Effective mass along ∇y from the ground state's density, in a body-centred orthorhombic lattice with space group Ibca

In the infinite continuum, H = −∇² + (∇²√ρ)/√ρ has ground state √ρ, where

ρ = 1 + 0.5 C₁ + 0.8 C₂
C₁ = sin 2x cos y sin z
C₂ = sin x sin 2y cos z

The coordinates are the phases of the reciprocal basis vectors, in which ∇² = ∂x² + 1.5∂y² + 2∂z². For small k along ∇y the lowest band is φ|k|². Bound φ = m/m*, which is also a mean-field condensate's superfluid fraction at this density.

Bounds are rounded outwards (lower ones down, upper ones up). Percentages come from the printed numbers.

For periodic u, the state √ρ exp(iκ(y + u)) has energy κ²J, where J = ⟨ρ|∇(y + u)|²⟩ is a mean over the cell. The best u is exact to order κ², so φ = min J/1.5. Subdividing the cell proves 0.19 ≤ ρ ≤ 1.81, so φ ≥ 0.19. By Cauchy–Schwarz, any conserved current also gives a lower bound. A uniform one gives φ ≥ 1/⟨1/ρ⟩ ≥ 0.85, and straight streamlines (Leggett) the mean of each line's harmonic mean, φ ≥ 0.86. At fixed y, ρ averages to 1, so no u(y) improves on φ ≤ 1.

Any u has a residual r = ∇·ρ∇(y + u), and correcting it would lower J by exactly ⟨r (−∇·ρ∇)⁻¹ r⟩. Replacing ρ there by its extremes puts the minimum between J − R/0.19 and J − R/1.81, where R = ⟨r (−∇²)⁻¹ r⟩. These 14 waves are needed, with −∇²f = tf:

wave | t | mean square
f₁ = sin 2x sin y sin z | 7.5 | 1/8
f₂ = sin x cos 2y cos z | 9 | 1/8
f₃ = sin 2y | 6 | 1/2
f₄ = cos x cos y sin 2z | 10.5 | 1/8
f₅ = sin 2y cos 2z | 14 | 1/4
f₆ = cos 3x cos y sin 2z | 18.5 | 1/8
f₇ = cos 4x sin 2y | 22 | 1/4
f₈ = cos x cos 3y sin 2z | 22.5 | 1/8
f₉ = sin 4y | 24 | 1/2
f₁₀ = cos 2x sin 4y | 28 | 1/4
f₁₁ = cos 4x sin 2y cos 2z | 30 | 1/8
f₁₂ = cos 3x cos 3y sin 2z | 30.5 | 1/8
f₁₃ = sin 4y cos 2z | 32 | 1/4
f₁₄ = cos 2x sin 4y cos 2z | 36 | 1/8

∇y·∇C₁ = −1.5 f₁ and ∇y·∇C₂ = 3 f₂. So u = 0 has r = −0.75 f₁ + 2.4 f₂ and R = 0.75²×(1/8)/7.5 + 2.4²×(1/8)/9 ≈ 0.08938, giving 0.686 ≤ φ ≤ 0.968, which gains nothing from below. Next vary u in f₁ and f₂.

−∇·(C₁∇f₁) = (3/8) f₃ − (7/8) f₅ − (11/8) f₇ + (15/8) f₁₁
−∇·(C₂∇f₁) = (9/16) f₄ − (17/16) f₆ − (21/16) f₈ + (29/16) f₁₂
−∇·(C₁∇f₂) = (3/4) f₄ − (5/4) f₆ + (3/2) f₈ − 2 f₁₂
−∇·(C₂∇f₂) = (3/2) f₉ − (7/4) f₁₀ + 2 f₁₃ − (9/4) f₁₄

With coefficients c₁ and c₂, J = 1.5 + 0.1875 c₁ − 0.6 c₂ + 0.9375 c₁² + 1.125 c₂². Near its minimum, u = −0.1 f₁ + 0.27 f₂ has J ≈ 1.4106 and
r = −0.03 f₂ + 0.01875 f₃ − 0.05625 f₄ − 0.04375 f₅ + 0.08375 f₆ − 0.06875 f₇ − 0.3075 f₈ − 0.324 f₉ + 0.378 f₁₀ + 0.09375 f₁₁ + 0.415 f₁₂ − 0.432 f₁₃ + 0.486 f₁₄.
Then R ≈ 0.00722 (its largest parts being 30% from f₉, 20% from f₁₃ and 18% from f₁₀), so 0.915 ≤ φ ≤ 0.938. The best u has the symmetry of ∇y·∇ρ, and all such waves up to a cutoff give:

symmetrized waves in u | J/1.5 ≤ | φ ≥ | φ ≤ | width/(1 − φ) | time
4 with t ≤ 9 | 0.941 | 0.915 | 0.938 | 35% | 0.8 ms
9 with t ≤ 17 | 0.941 | 0.915 | 0.938 | 35% | 0.7 ms
22 with t ≤ 27 | 0.939 | 0.922 | 0.937 | 23% | 1 ms
49 with t ≤ 48 | 0.9352 | 0.9320 | 0.9349 | 4.4% | 2 ms
108 with t ≤ 79.5 | 0.93449 | 0.93390 | 0.93443 | 0.81% | 4 ms
238 with t ≤ 134.5 | 0.934350 | 0.934245 | 0.934339 | 0.14% | 5 ms
527 with t ≤ 228 | 0.9343212 | 0.9343132 | 0.9343204 | 0.011% | 15 ms

So 1.0702966 ≤ m*/m ≤ 1.0703050. Second order in ρ − 1 gives 1 − 0.08938/1.5, which is provably too high, by about 9.3% of 1 − φ. Along ∇x, φ lies in [0.9728, 0.9729], so that direction is lighter. Along ∇z, φ lies in [0.9719, 0.9720], so that direction is lighter.

Changing the modulation gives:

ρ | second order | certified φ
1 + 0.25 C₁ + 0.4 C₂ | 0.9851 | [0.9847, 0.9848]
1 + 0.8 C₂ | 0.9467 | [0.9419, 0.9420]
1 + 0.5 C₁ | 0.9938 | [0.9936, 0.9937]